Inner projections for two electrons on a sphere

Two electrons on the surface of a sphere in ℝ³ have H = −½(∇₁² + ∇₂²) + V, with V = 2/r along the chord r, for unit radius. For a radius of 2 bohr the energy is E/4 hartree. E is the lowest level of symmetry ³Pᵉ, whose states are functions of r times x₁y₂ − x₂y₁.

Bounds are rounded outwards (lower ones down, upper ones up). Gaps come from the printed numbers.

Write the state as f(r) times the free state with orbital momenta 1 and 1. On f, H = 2 + K + V, and means ⟨…⟩ have the weight r³(4 − r²) on [0, 2]. Here Krᵏ = ¼k(k + 6) rᵏ − k(k + 2) rᵏ⁻², so Kr = −3/r + (7/4)r and Kr² = −8 + 4r². Its levels are 0, 4, 10, … ⟨Krᵏ⟩ = 0 and ⟨r⟩ = 48/35 give ⟨r⁻¹⟩ = 4/5, ⟨r²⟩ = 2, ⟨r³⟩ = 64/21, ⟨r⁴⟩ = 24/5 and ⟨r⁵⟩ = 256/33.

Schwarz's inequality gives V ≥ |g⟩⟨g|/⟨g²/V⟩ for any g. Choosing g = (K − ε)f makes this weaker repulsion solvable: it lifts as many of K's levels above ε as the quadratic form G = ⟨fg⟩ + ⟨g²/V⟩ has negative directions. Try f = 1 + (2/3)r, with Kf = −2/r + (7/6)r and 1/V = r/2:
⟨f²⟩ = ⟨1 + (4/3)r + (4/9)r²⟩ = 1 + 64/35 + 8/9 = 1171/315
⟨f Kf⟩ = ⟨−2/r − 4/3 + (7/6)r + (7/9)r²⟩ = −8/5 − 4/3 + 8/5 + 14/9 = 2/9
⟨rf²⟩ = ⟨r + (4/3)r² + (4/9)r³⟩ = 48/35 + 8/3 + 256/189 = 728/135
⟨rf Kf⟩ = ⟨−2 − (4/3)r + (7/6)r² + (7/9)r³⟩ = −2 − 64/35 + 7/3 + 64/27 = 827/945
⟨r(Kf)²⟩ = ⟨4/r − (14/3)r + (49/36)r³⟩ = 16/5 − 32/5 + 112/27 = 128/135.
So G ≈ 0.69630 − 4.5926ε + 2.6963ε², negative from 0.168 to 1.535. Hence E − 2 ≥ 1.535. This f has the exact cusp, so (K + V)f = 4/3 + (7/6)r, with mean 1.53544 and variance 0.000665. Temple's bound with the free level 4 is 1.535.

At ε = 1.535, one level must be lifted:
f = 1 + 0.65r − 0.013r²
g = −1.95/r − 1.431 + 0.13975r − 0.032045r²
⟨fg⟩ ≈ ⟨−1.95/r − 2.6985 − 0.76505r + 0.0773955r² − 0.022646r³ + 0.000416585r⁴⟩ ≈ −5.21994
⟨g²/V⟩ ≈ ⟨1.90125/r + 2.79045 + 0.751368r − 0.137495r² + 0.0556214r³ − 0.00447829r⁴ + 0.000513441r⁵⟩ ≈ 5.21891.
G ≈ −0.00103 < 0, so E − 2 ≥ 1.535. Bazley's projection on 1, 2, 4, 8 and 16 of K's eigenfunctions gives 1.458, 1.518, 1.5321, 1.53478 and 1.535219.

Building f from the first n of 1, r, r², …, with Rayleigh–Ritz in the same, encloses E − 2. Gaps are relative to V's shift of this level, about 1.54.
n | lower | upper | gap | time
2 | 1.535244 | 1.535306 | 0.0040% | 9 ms
3 | 1.53529239 | 1.53529323 | 5.5×10⁻⁵% | 10 ms
4 | 1.535293105 | 1.535293125 | 1.3×10⁻⁶% | 10 ms
So 3.535293105 ≤ E ≤ 3.535293125.